The best order of 9 unequal line charges on a ring

9 classical particles move on a circle of radius 1: 1 of kind A (charge q = 1), 3 of kind B (charge q = 2), 2 of kind C (charge q = 3), 1 of kind D (charge q = 4) and 2 of kind E (charge q = 9). A pair at chord distance r adds −qq′ ln r. Find the order in the ground state, and enclose its energy E₀.

Bounds, including the cost of other orders, are rounded outwards (lower ones down, upper ones up), and the closest rival's energy down and its slack up. Percentages come from the printed bounds.

Clusters first. Each pair is best off diametrically opposite, which gives AB 3 × (−1.3863), AC 2 × (−2.0794), AD 1 × (−2.7726), AE 2 × (−6.2383), BB 3 × (−2.7726), BC 6 × (−4.1589), BD 3 × (−5.5452), BE 6 × (−12.4766), CC 1 × (−6.2383), CD 2 × (−8.3178), CE 4 × (−18.715), DE 2 × (−24.9533), EE 1 × (−56.1449). So E₀ ≥ −352.12. The sum of a triple's three such pair energies has the minimum (certified as below) ABB −4.499 (×3), ABC −6.301 (×6), ABD −8.163 (×3), ABE −17.882 (×6), ACC −8.697 (×1), ACD −11.170 (×2), ACE −24.071 (×4), ADE −30.378 (×2), AEE −62.834 (×1), BBB −6.592 (×1), BBC −8.859 (×6), BBD −11.229 (×3), BBE −23.796 (×6), BCC −11.631 (×3), BCD −14.535 (×6), BCE −30.016 (×12), BDE −36.441 (×6), BEE −70.267 (×3), CCD −18.201 (×1), CCE −36.343 (×2), CDE −42.941 (×4), CEE −78.271 (×2), DEE −86.728 (×1). Each pair lies in 7 triples, and dividing the total by 7 gives E₀ ≥ −298.27. The 126 clusters of 4, divided by 21, give −262.11. The 126 clusters of 5, divided by 35, give −235.21.

In a fixed cyclic order a pair's angle θ stays between 0 and 2π, and with r = 2 sin(θ/2) its energy has a second derivative of at least (1/4)qq′. Under shifts δ with Σqδ = 0, the pairs' Taylor terms ½ × (1/4)qq′(δ − δ′)² add up to (35/8)Σqδ², as Σq = 35. So trial angles with net torques G (per radian) bound their whole order by E ≥ E_trial − Σ (2/35)G²/q. Take ACDBEBCBE at 0, 24.5, 62.6, 96.6, 149.5, 202.1, 231.6, 261.1, 313.7 degrees. For each later particle, a row gives the distance, the pair energy and the torque on that particle, each calculated from the angles.
A₁ | 0.424, 2.571552, 6.909 | 1.039, −0.153182, 3.289 | 1.493, −0.801945, 0.891 | 1.93, −5.915696, 1.227 | 1.963, −1.348867, −0.195 | 1.801, −1.764422, −0.725 | 1.52, −0.836997, −0.856 | 0.786, 2.163989, −10.525
C₂ | 0.653, 5.118066, 17.376 | 1.177, −0.977722, 4.122 | 1.774, −15.477726, 7.028 | 2, −4.157567, 0.063 | 1.944, −5.984265, −1.085 | 1.761, −3.395137, −1.615 | 1.159, −3.973857, −18.996
D₃ | 0.585, 4.292657, 13.083 | 1.375, −11.475921, 19.001 | 1.876, −5.034767, 1.476 | 1.991, −8.262393, 0.578 | 1.974, −5.440466, −0.651 | 1.627, −17.527361, −12.863
B₄ | 0.891, 2.080763, 18.091 | 1.592, −1.859974, 1.521 | 1.848, −3.683842, 1.243 | 1.982, −2.735884, 0.272 | 1.896, −11.516316, −3.02
E₅ | 0.886, 2.175798, 18.21 | 1.313, −7.361433, 15.503 | 1.654, −9.059292, 6.116 | 1.981, −55.372517, 5.62
B₆ | 0.509, 4.049441, 11.395 | 0.985, 0.061075, 3.535 | 1.654, −9.059292, 6.116
C₇ | 0.509, 4.049441, 11.395 | 1.313, −7.361433, 15.503
B₈ | 0.886, 2.175798, 18.21
particle | G | slack
A₁ | −0.015 | 1.3×10⁻⁵
C₂ | 0.016 | 4.9×10⁻⁶
D₃ | 0.041 | 2.4×10⁻⁵
B₄ | −0.011 | 3.5×10⁻⁶
E₅ | −0.102 | 6.6×10⁻⁵
B₆ | 0.029 | 2.4×10⁻⁵
C₇ | 0.011 | 2.3×10⁻⁶
B₈ | −0.014 | 5.6×10⁻⁶
E₉ | 0.045 | 1.3×10⁻⁵
The rows' pair energies sum to −6.085568 − 28.848208 − 43.448251 − 17.715253 − 69.617444 − 4.948776 − 3.311992 + 2.175798. The minimum for ACDBEBCBE is therefore in [−171.79986, −171.79969].

trial for ACDBEBCBE | lower | upper | gap/(Σ_pairs qq′)
equal spacing | −186 | −166 | 3.9%
equilibrium rounded to 5° | −172.40 | −171.56 | 0.17%
equilibrium rounded to 1° | −171.826 | −171.785 | 0.0081%
equilibrium rounded to 0.1° | −171.79986 | −171.79969 | 3.3×10⁻⁵%
Here Σ_pairs qq′ = 508. Measured from the final upper bound, the cluster bounds leave 35%, 25%, 18% and 12%.

The closest rival, ACCBEBDBE, taken at 0, 24.4, 57.8, 87, 139.5, 192.5, 226.7, 260.8, 313.8, has the torques 0.005, −0.034, −0.09, 0.053, 0.076, 0.016, −0.069, 0.039, 0.004, so it can't go below its energy less its slack, −171.79179 − 0.00042 = −171.79221. Certifying all 840 orders (up to rotation and reflection) at their equilibria, in interval arithmetic, took 2.4 s. The table has the lowest 14 and the highest two.
rank | order | spacings, each to the nearest degree | E, at least
1 | ACDBEBCBE | 25, 38, 34, 53, 53, 29, 29, 53, 46 | −171.799758
2 | ACCBEBDBE | 24, 33, 29, 52, 53, 34, 34, 53, 46 | −171.79191
3 | ACBEBCDBE | 25, 30, 53, 53, 29, 38, 34, 53, 46 | −171.7891
4 | ACBEBDCBE | 25, 30, 53, 53, 34, 38, 29, 52, 46 | −171.7891
5 | ADCBEBCBE | 29, 38, 29, 53, 53, 29, 29, 53, 47 | −171.7881
6 | ADBEBCCBE | 29, 34, 53, 52, 29, 33, 29, 52, 47 | −171.7636
7 | ABDBEBCCE | 20, 33, 34, 53, 53, 29, 34, 58, 46 | −171.7525
8 | ABDBECCBE | 20, 33, 34, 53, 58, 34, 29, 53, 46 | −171.7521
9 | ABDCEBCBE | 20, 33, 39, 59, 53, 29, 29, 53, 46 | −171.7458
10 | ACDBEBBCE | 25, 38, 34, 53, 52, 25, 29, 58, 46 | −171.7399
11 | ACDBECBBE | 25, 38, 34, 53, 58, 29, 25, 52, 46 | −171.7396
12 | ACDCBEBBE | 24, 38, 38, 29, 53, 53, 26, 53, 46 | −171.7394
13 | ACCEBBDBE | 25, 34, 58, 52, 25, 33, 34, 53, 46 | −171.7383
14 | ACCEBDBBE | 25, 34, 59, 53, 34, 33, 25, 52, 46 | −171.7379
839 | ABBCDEECB | 17, 22, 27, 38, 64, 88, 58, 28, 17 | −170.52
840 | ABBCEEDCB | 17, 23, 28, 58, 88, 64, 38, 27, 17 | −170.52
The first equilibrium's energy is at most −171.799757. So −171.799758 ≤ E₀ ≤ −171.799757, and the ground state is ACDBEBCBE. Any inequivalent order costs at least 0.0078 more, about 0.0015% of Σ_pairs qq′.